A three-state model of the number of promoted electrons in nitrosyl chloride, bounded by hand

Nitrosyl chloride, ClNO, lies in the yz plane, with z pointing from N to O and Cl on the +y side. It has Cl–N = 2.00 Å, N–O = 1.14 Å and ∠ClNO = 114°. Take the Coulomb Hamiltonian Ĥ of 18 electrons (14 more are frozen) in 11 orbitals: 7a′² 8a′² 9a′² 10a′² 11a′² 2a″² 3a″² 12a′² 13a′² of Hartree–Fock (RHF) in cc-pVDZ, and the lowest 2 of the 3 virtual combinations closest to the STO-3G space. A is the number of promoted electrons, the total occupation of the orbitals that RHF leaves empty.

Keep only the RHF determinant Φ and the normalized parts 2a″² → 4a″² of ĤΦ and 13a′² → 14a′² of ĤΦ. In that order, rounding defines a finite model. With rows separated by semicolons, the energy above Φ's, in 0.01 Eh, is
H = [0, 18, 12; 18, 88, 0; 12, 0, 58],
and A = 0.1B, with
B = [0, 0, 0; 0, 20, 0; 0, 0, 20].
Enclose ⟨B⟩ in the lowest eigenvector ψ of H, whose eigenvalue is E₀. Bounds are rounded outwards.

The bounds on s² and 2sΔ, and the second proof's energy U, are rounded up before they are used. Widths and the percentage come from the printed numbers.

Without its first row and column, H has Gershgorin discs that start at 88 and 58. By interlacing, its second eigenvalue is at least β = 58. The discs of B give 0 ≤ B ≤ 20. A trial vector with mean energy U and variance σ² is within an angle of ψ whose sine s obeys s² ≤ σ²/(σ² + (β − U)²). If B has mean b and variance Δ² in it, splitting ψ along and across it gives b − 2sΔ − s²(b − 0) ≤ ⟨B⟩ ≤ b + 2sΔ + s²(20 − b).

Φ itself has U = b = 0, σ² = 18² + 12² = 468 and Δ² = 0. So s² ≤ 468/(468 + 58²) ≈ 0.123, 2sΔ ≤ 0, and ⟨B⟩ lies in [0.0, 2.5].

First-order perturbation theory gives (1, −18/88, −12/58), and 20 times that rounds to v = (20, −4, −4). Then v·v = 432, Hv = (−120, 8, 8) and Bv = (0, −80, −80), so U = −2464/432 ≈ −5.70370, σ² = 14528/432 − U² ≈ 1.0974, b = 640/432 ≈ 1.481 and Δ² = 12800/432 − b² ≈ 27.43. So s² ≤ 1.0974/(1.0974 + 63.704²) ≈ 0.000271, 2sΔ ≤ 0.173, and ⟨B⟩ lies in [1.30, 1.66].

Correcting each entry but the first by its residual over H_ii − U gives (20, −4 + 14.8/93.7, −4 + 14.8/63.7), and 5 times that rounds to v = (100, −19, −19). Then v·v = 10722, Hv = (−570, 128, 98) and Bv = (0, −380, −380), so U = −61294/10722 ≈ −5.7166573, σ² = 350888/10722 − U² ≈ 0.045813, b = 14440/10722 ≈ 1.347 and Δ² = 288800/10722 − b² ≈ 25.12. So s² ≤ 0.045813/(0.045813 + 63.717²) ≈ 1.13×10⁻⁵, 2sΔ ≤ 0.0337, and ⟨B⟩ lies in [1.313, 1.381].

Correcting each entry but the first by its residual over H_ii − U gives (100, −19 − 19.4/93.7, −19 + 10.6/63.7), and 5 times that rounds to v = (500, −96, −94). Then v·v = 268052, Hv = (−2856, 552, 548) and Bv = (0, −1920, −1880), so U = −1532504/268052 ≈ −5.717189202, σ² = 8761744/268052 − U² ≈ 0.00048005, b = 361040/268052 ≈ 1.347 and Δ² = 7220800/268052 − b² ≈ 25.12. So s² ≤ 0.00048005/(0.00048005 + 63.717²) ≈ 1.19×10⁻⁷, 2sΔ ≤ 0.00346, and ⟨B⟩ lies in [1.3434, 1.3504].

A second proof needs no gap. If H + λB − L is positive, its mean in ψ gives λ⟨B⟩ ≥ L − E₀ ≥ L − U, with U = −5.71718 from the last v. Each L is just under the lowest eigenvalue of H + λB, found numerically, at the best of 12 round λ of each sign. For λ = 0.01 and L = −5.70374 that matrix is [5.70374, 18, 12; 18, 93.90374, 0; 12, 0, 63.90374]. Eliminating from the last row up, exactly but shown rounded, leaves [3.450351, 18; 18, 93.90374], and finally 3.450351 − 18²/93.90374 ≈ 9×10⁻⁶. All pivots are positive, so ⟨B⟩ ≥ (−5.70374 + 5.71718)/0.01 = 1.344.

For λ = −0.01 and L = −5.73073 that matrix is [5.73073, 18, 12; 18, 93.53073, 0; 12, 0, 63.53073]. Eliminating from the last row up, exactly but shown rounded, leaves [3.46411, 18; 18, 93.53073], and finally 3.46411 − 18²/93.53073 ≈ 8×10⁻⁶. All pivots are positive, so ⟨B⟩ ≤ (−5.73073 + 5.71718)/(−0.01) = 1.355.

The first proof's best interval is 1.6 times narrower than the second's. Together they put ⟨B⟩ in [1.344, 1.3504], and this model's ⟨A⟩ in [0.1344, 0.13504]. Diagonalization (uncertified) gives E₀ = −5.71720, a second eigenvalue of 60.0 against β = 58, and ⟨B⟩ = 1.350, of whose size the width is 0.47%. With all ¹A′ states of these orbitals, ⟨A⟩ would be 0.22; the bounds cover neither the truncation nor the rounding.